Ground-state bootstrap of two coupled Kerr oscillators with two-photon driving

Bosonic modes a and b have, with no cut-off on the number of quanta,
  H = a†²a² − 3a†a + b†²b² − b†b − (b†² + b²) − 0.25(a†b + b†a).
Bound its lowest eigenvalue E₀ on both sides.

Bounds, including derived ones, are rounded outwards (lower ones down, upper ones up). Widths and growth factors come from the printed numbers, and keep two significant digits.

Means are taken in a ground state, averaged over (a, b) → (−a, −b) and complex conjugation, so they are real. The equations of motion are
  [a, H] = 2a†a² − 3a − 0.25b
  [b, H] = 2b†b² − 0.25a − 2b† − b
Stationarity, ⟨[O, H]⟩ = 0, gives
  O = a²: 4⟨a†a³⟩ − 4⟨a²⟩ − 0.5⟨ab⟩ = 0
  O = a†b: −2⟨a†b†a²⟩ + 2⟨b†²ab⟩ − 0.25⟨a†a⟩ − 2⟨ab⟩ + 2⟨b†a⟩ + 0.25⟨b†b⟩ = 0
  O = ab: 2⟨a†a²b⟩ + 2⟨b†ab²⟩ − 0.25⟨a²⟩ − 4⟨ab⟩ − 2⟨b†a⟩ − 0.25⟨b²⟩ = 0
  O = b²: 4⟨b†b³⟩ − 0.5⟨ab⟩ − 4⟨b†b⟩ − 2 = 0
No operator lowers the ground energy, so ⟨O†[H, O]⟩ ≥ 0:
  O = a: −2⟨a†²a²⟩ + 3⟨a†a⟩ + 0.25⟨b†a⟩ ≥ 0
  O = a†: 2⟨a†²a²⟩ + ⟨a†a⟩ − 0.25⟨b†a⟩ − 3 ≥ 0
  O = b: −2⟨b†²b²⟩ + 0.25⟨b†a⟩ + 2⟨b²⟩ + ⟨b†b⟩ ≥ 0
  O = b†: 2⟨b†²b²⟩ − 0.25⟨b†a⟩ − 2⟨b²⟩ + 3⟨b†b⟩ − 1 ≥ 0
  O = a†a: 0.25⟨b†a⟩ ≥ 0
  O = a†b: 2⟨a†²b†a²b⟩ − 2⟨a†b†²ab²⟩ + 0.25⟨a†b†a²⟩ + 2⟨a†ab²⟩ + 2⟨a†b†ab⟩ − 0.25⟨b†²ab⟩ − 2⟨b†²b²⟩ + 0.25⟨b†a⟩ + 2⟨b²⟩ − 2⟨b†b⟩ ≥ 0

For a short certificate, H equals −7.6 + Σ v†Gv, where the positive pivots of G's Gaussian elimination show that it is a sum of squares:
  v = (b², b†b, a†a, b†², 1), G = [0.428, 0.14, 0, 0, −0.92; 0.14, 0.53, 0, −0.14, −0.984; 0, 0, 1, 0, −2.12; 0, −0.14, 0, 0.042, 0.2; −0.92, −0.984, −2.12, 0.2, 7.516], pivots ≈ 0.43, 0.48, 1.0, 0.0015, 0.076
    v†Gv = a†²a² + b†²b² − 3.24a†a − (b†² + b²) − 1.27b†b + 7.6
  v = (b, a), G = [0.27, −0.25; −0.25, 0.24], pivots ≈ 0.27, 0.0085
    v†Gv = 0.24a†a − 0.25(a†b + b†a) + 0.27b†b
So E₀ ≥ −7.6.

By themselves, squares O†O with O above degree 2 add nothing, since their leading terms can't cancel. They count in the rows that impose both ⟨O†O⟩ ≥ 0 and ⟨O†[H, O]⟩ ≥ 0. The table has the least and greatest ⟨H⟩ that the constraints allow, for all O up to a degree, from exactly checked semidefinite duals. The width between them is relative to 1.51, the best upper bound's gain over the best coherent state, whose energy is about −5.281.

constraints | free moments | lower | upper | width | seconds
squares only | 25 | −6.91 | none | — | 0.04
both, degree 2 | 35 | −6.91 | −2.21 | 3.1 | 0.1
both, degree 3 | 76 | −6.846 | −6.49 | 0.24 | 0.7
both, degree 4 | 138 | −6.7874969 | −6.712 | 0.050 | 6
both, degree 5 | 225 | −6.78749354 | −6.78749353 | 6.6×10⁻⁹ | 83

A trial state with 30 oscillator states a mode gives E₀ ≤ −6.78749353. With constraints left out at degree 4, each bound's distance from the opposite end of the best interval, [−6.78749354, −6.78749353], grows by the factor in brackets:

restriction | lower | upper
O above degree 2 only annihilates | −6.872 (×25000) | −4.13 (×35)
O above degree 2 has at most one creation operator | −6.7949 (×2200) | −6.02 (×10)
no O above degree 2 mixes modes | −6.802 (×4300) | −6.36 (×5.7)
⟨O†[H, O]⟩ ≥ 0 only to degree 3, stationarity kept | −6.7874973 (×1.1) | −6.699 (×1.2)
⟨O†O⟩ only to degree 3 | −6.812 (×7300) | −6.66 (×1.7)

With ⟨H⟩ at most the trial state's energy, the constraints bound other means, beside uncertified values.

mean of | certified at degree 4 | an optimum with squares only
a†a | [2.04008, 2.04013] | 2.07
b†b | [1.67392, 1.67394] | 1.79
a†²a² | [2.32015, 2.32027] | 2.38
a†² + a² | [0.80037, 0.80043] | 0.61
a†b + b†a | [2.45676, 2.45687] | 2.60
a†b† + ab | [2.24150, 2.24161] | 2.27
a†b†ab | [3.36802, 3.36810] | 3.63

The best coherent state, rounded to a = 1.3 and b = 1.3, gives E₀ ≤ −5.272. On the Fock states |1, 2⟩, |2, 1⟩, |2, 3⟩, |3, 0⟩, |3, 2⟩,
  H = [−3, −0.5, 0, 0, 0; −0.5, −5, −√6, −0.25√3, 0; 0, −√6, −1, 0, −0.75; 0, −0.25√3, 0, −3, −√2; 0, 0, −0.75, −√2, −3],
and the vector (0.15, 1, 0.49, 0.21, 0.2) gives E₀ ≤ −6.35. The ratio ⟨a†²a²⟩/⟨a†a⟩² is in [0.5574, 0.5575], so the number distribution is narrower than Poisson's. The covariance of a†a and b†b is negative, in [−0.04704, −0.04683].